The anatomy of a DQG certificate for triplet CoC⁺ at 1.9 Å, (12e, 10o)

The bond is stretched from 1.60 to 1.9 Å. H is the Coulomb Hamiltonian of 12 electrons in the 10 natural orbitals of a ³A₂ CASSCF/def2-SVP solution, with 10 inner orbitals (6 a₁, 2 b₁, 2 b₂) kept full. This finite model is defined by its integrals in double precision, and its lower bounds say nothing about the continuum.

Orbitals (C2v labels; main atomic weights):
1 (a₁): Co 3dδ
2 (a₁): σ on C; C 2s 82%
3 (a₁): mixed σ; Co 3d 73%, C 2p 16%
4 (b₁), 5 (b₂): π; Co 3d 77%, C 2p 23%
6 (a₁): mixed σ; C 2p 54%, Co 4s 23%
7 (a₂): Co 3dδ
8 (b₁), 9 (b₂): π*; C 2p 75%, Co 3d 23%
10 (a₁): σ*; Co 4s 60%, C 2p 23%, non-valence 11%

The determinant Φ with occupations |2222211000⟩ and unpaired spins up lies at −1418.2929 hartree. E is H's lowest triplet eigenvalue, in millihartree (mEh) from there, and −E will be called the correlation energy. Which spin and symmetry blocks of the D, Q and G conditions carry the lower bound, and which squares hold its slack?

Energy bounds are rounded outwards (lower ones down, upper ones up). The gaps and percentages that follow come from the printed numbers, except the channels' shares in Φ and Ψ, which are rounded to add up to 100%.

⟨H⟩ is linear in the one- and two-electron density matrices (the moments), so its minimum under conditions that every state obeys is a lower bound, here certified in interval arithmetic. The minimizing moments are called the optimum. With annihilators a, occupations n = a†a and their total N, ⟨B†B⟩ ≥ 0 for any linear combination B of monomials aa (D), a†a† (Q) or a†a (G). For aaa (T1) or a†aa (T2), the three-electron terms cancel in ⟨B†B + BB†⟩ ≥ 0. T2′ is ⟨B†B + CC†⟩ ≥ 0, where C is of type a†aa and B adds single annihilators to it. The moments are averaged over the triplet (Φ's and Ψ's below, too), and obey the sum rules ⟨S²⟩ = 2 and ⟨X(N − 12)⟩ = 0 for X = 1 or a†a. So the 12 electrons form 20 singlet and 46 triplet pairs, and the 8 holes 9 and 19. The singlet operators are P(p,q) = (a_p↑a_q↓ + a_q↑a_p↓)/√2, P(p,p) = a_p↑a_p↓ and C(p,q) = (a†_p↑a_q↑ + a†_p↓a_q↓)/√2, and the triplets are represented by R(p,q) = a_p↑a_q↑ and M(p,q) = a†_p↑a_q↓. Each condition thus splits into a singlet and a triplet channel, which are matrices with a row for each operator.

Full CI (5,196 ³A₂ functions) gives a state Ψ with the leading weights |2222211000⟩ 0.537, |2221211100⟩ 0.064, |2222111010⟩ 0.064, |2221111110⟩ 0.041, |2220211200⟩ 0.039, |2222011020⟩ 0.039 and occupations 1.987, 1.965, 1.813, 1.656, 1.656, 1.112, 1.010, 0.357, 0.357, 0.088. With such a weight, Φ may lie well above the Hartree–Fock determinant, which would make relative gaps look smaller. Another triplet lies only about 4.0 mEh higher, so an optimum may resemble a mixture of states more than Ψ. Ψ proves E ≤ −381.6 and is numerically exact, so a lower bound's gap to that is its own slack. DQG gives E ≥ −466.2 in 0.7 s, a gap of 84.6 mEh, or 22% of the correlation energy.

The multipliers found write H − L = Σ w B†B, with L the bound and w ≥ 0 in mEh, up to the sum rules and the spin average. So in Φ the squares add up to −L = 466.2 mEh. These are the largest, with the leading terms of each normalized B (all such details are uncertified).
block | terms of B that annihilate Φ | its other terms | w | ⟨B†B⟩ in Φ | product
G singlet A₁ | 0.35 C(4,8) − 0.35 C(5,9) + 0.27 C(3,6) + … | 0.32 C(2,2) − 0.25 C(7,7) − 0.24 C(1,1) + 0.24 C(8,4) − 0.24 C(9,5) + … | 2029 | 0.17 | 345
Q singlet A₁ | 0.82 P†(2,2) − 0.27 P†(2,3) + 0.20 P†(2,10) + … | 0.17 P†(8,8) + 0.17 P†(9,9) + 0.12 P†(6,10) + 0.07 P†(10,10) | 465 | 0.067 | 31.2
That is 81% of the sum.

In Ψ they add up to the gap, and the bound would be exact if every B annihilated Ψ. These are the largest there.
block | terms of B that annihilate Φ | its other terms | w | ⟨B†B⟩ in Ψ | product
G singlet A₁ | 0.35 C(4,8) − 0.35 C(5,9) + 0.27 C(3,6) + … | 0.32 C(2,2) − 0.25 C(7,7) − 0.24 C(1,1) + 0.24 C(8,4) − 0.24 C(9,5) + … | 2029 | 0.0082 | 16.6
Q singlet A₁ | 0.82 P†(2,2) − 0.27 P†(2,3) + 0.20 P†(2,10) + … | 0.17 P†(8,8) + 0.17 P†(9,9) + 0.12 P†(6,10) + 0.07 P†(10,10) | 465 | 0.010 | 4.65
G singlet A₂ | 0.37 C(4,9) − 0.37 C(5,8) + 0.37 C(3,7) + … | 0.27 C(7,3) − 0.07 C(8,5) + 0.07 C(9,4) − 0.07 C(10,7) + 0.04 C(7,2) | 76.7 | 0.050 | 3.84
G singlet A₁ | 0.78 C(6,10) − 0.36 C(2,6) − 0.16 C(3,10) + … | 0.21 C(3,3) + 0.15 C(10,6) − 0.11 C(1,1) − 0.10 C(2,2) − 0.09 C(6,2) + … | 150 | 0.025 | 3.75
That is 34% of the sum.

Each channel's share of those two sums, over all its squares before rounding, and the bound without it:
channel | rows | in Φ | in Ψ | E ≥ without it | factor on the gap
D singlet | 55 | 1% | 2% | −471.5 | ×1.06
D triplet | 45 | < 1% | < 1% | −466.2 | ×1.00
Q singlet | 55 | 13% | 16% | −558.8 | ×2.09
Q triplet | 45 | 1% | 7% | −469.5 | ×1.04
G singlet | 100 | 82% | 58% | −4570 | ×49.5
G triplet | 100 | 3% | 17% | −494.4 | ×1.33

Without the G singlet, the optimum violates G, for example on orbitals 4, 5 [π] and 8, 9 [π*]. Take B₁ = a†₄↑a₈↑ and B₂ = a†₅↓a₉↓.
rounded mean of | Ψ | optimum
B₁†B₁ = (1−n₄↑)n₈↑ = n₈↑ − n₄↑n₈↑ | 0.131 | −0.062
B₂†B₂ = (1−n₅↓)n₉↓ = n₉↓ − n₅↓n₉↓ | 0.131 | −0.062
B₁†B₂ = a†₈↑a₄↑a†₅↓a₉↓ = −a†₅↓a†₈↑a₉↓a₄↑ | −0.017 | 0.347
The last column's −0.062 for B₁ is already impossible, and the cross term makes it worse. For B = B₁ − B₂, ⟨B†B⟩ = −0.062 − 0.062 − 2×0.347 = −0.818, against 0.296 in Ψ.

Without the Q singlet, the optimum violates Q, for example on orbital 7 [Co 3dδ]. For B = a†₇↑a†₇↓, B†B = (1−n₇↑)(1−n₇↓) = 1 − n₇↑ − n₇↓ + n₇↑n₇↓ has the rounded mean 0.000 in Ψ, but −0.124 in that optimum.

Without the G triplet, the optimum violates G, for example on orbital 2 [σ on C]. For B = a†₂↑a₂↓, B†B = (1−n₂↑)n₂↓ = n₂↓ − n₂↑n₂↓ has the mean 0.009 in Ψ, but −0.067 in that optimum.

Without the D singlet, the optimum violates D, for example on orbitals 6 [mixed σ] and 10 [σ*]. Take B₁ = a₆↓a₆↑ and B₂ = a₁₀↓a₁₀↑.
rounded mean of | Ψ | optimum
B₁†B₁ = n₆↑n₆↓ | 0.120 | 0.143
B₂†B₂ = n₁₀↑n₁₀↓ | 0.011 | 0.041
B₁†B₂ = a†₆↑a†₆↓a₁₀↓a₁₀↑ | −0.009 | −0.130
In the last column the cross term's size exceeds the Cauchy–Schwarz limit √(0.143×0.041) = 0.077. For B = B₁ + B₂, ⟨B†B⟩ = 0.143 + 0.041 − 2×0.130 = −0.076, against 0.113 in Ψ.

Without the Q triplet, the optimum violates Q, for example on orbitals 1, 7 [Co 3dδ] and 8, 9 [π*]. Take B₁ = a†₈↑a†₉↑ and B₂ = a†₁↑a†₇↑.
rounded mean of | Ψ | optimum
B₁†B₁ = (1−n₈↑)(1−n₉↑) = 1 − n₈↑ − n₉↑ + n₈↑n₉↑ | 0.687 | 0.618
B₂†B₂ = (1−n₁↑)(1−n₇↑) = 1 − n₁↑ − n₇↑ + n₁↑n₇↑ | 0.002 | −0.002
B₁†B₂ = a₉↑a₈↑a†₁↑a†₇↑ = a†₁↑a†₇↑a₉↑a₈↑ | 0.002 | 0.094
The last column's −0.002 for B₂ is already impossible, and the cross term makes it worse. For B = B₁ − 4B₂, ⟨B†B⟩ = 0.618 − 16×0.002 − 8×0.094 = −0.166, against 0.703 in Ψ.

Dropping a single symmetry block of G gives these lower bounds, and factors on the gap.
symmetry | rows | singlet | triplet
A₁ | 34 | −4564 (×49.4) | −493.3 (×1.32)
A₂ | 18 | −480.2 (×1.17) | −466.2 (×1.00)
B₁ | 24 | −485.9 (×1.23) | −466.6 (×1.00)
B₂ | 24 | −485.9 (×1.23) | −466.6 (×1.00)

Adding three-index channels to DQG, one at a time:
added | rows | E ≥ | gap closed | seconds
T1 doublet | 330 | −452.6 | 16% | 2.4
T1 quartet | 120 | −464.7 | 1.8% | 1.4
T2′ doublet | 1010 | −407.1 | 70% | 13
T2′ quartet | 450 | −453.3 | 15% | 3.6
all four | 1910 | −407.0 | 70% | 22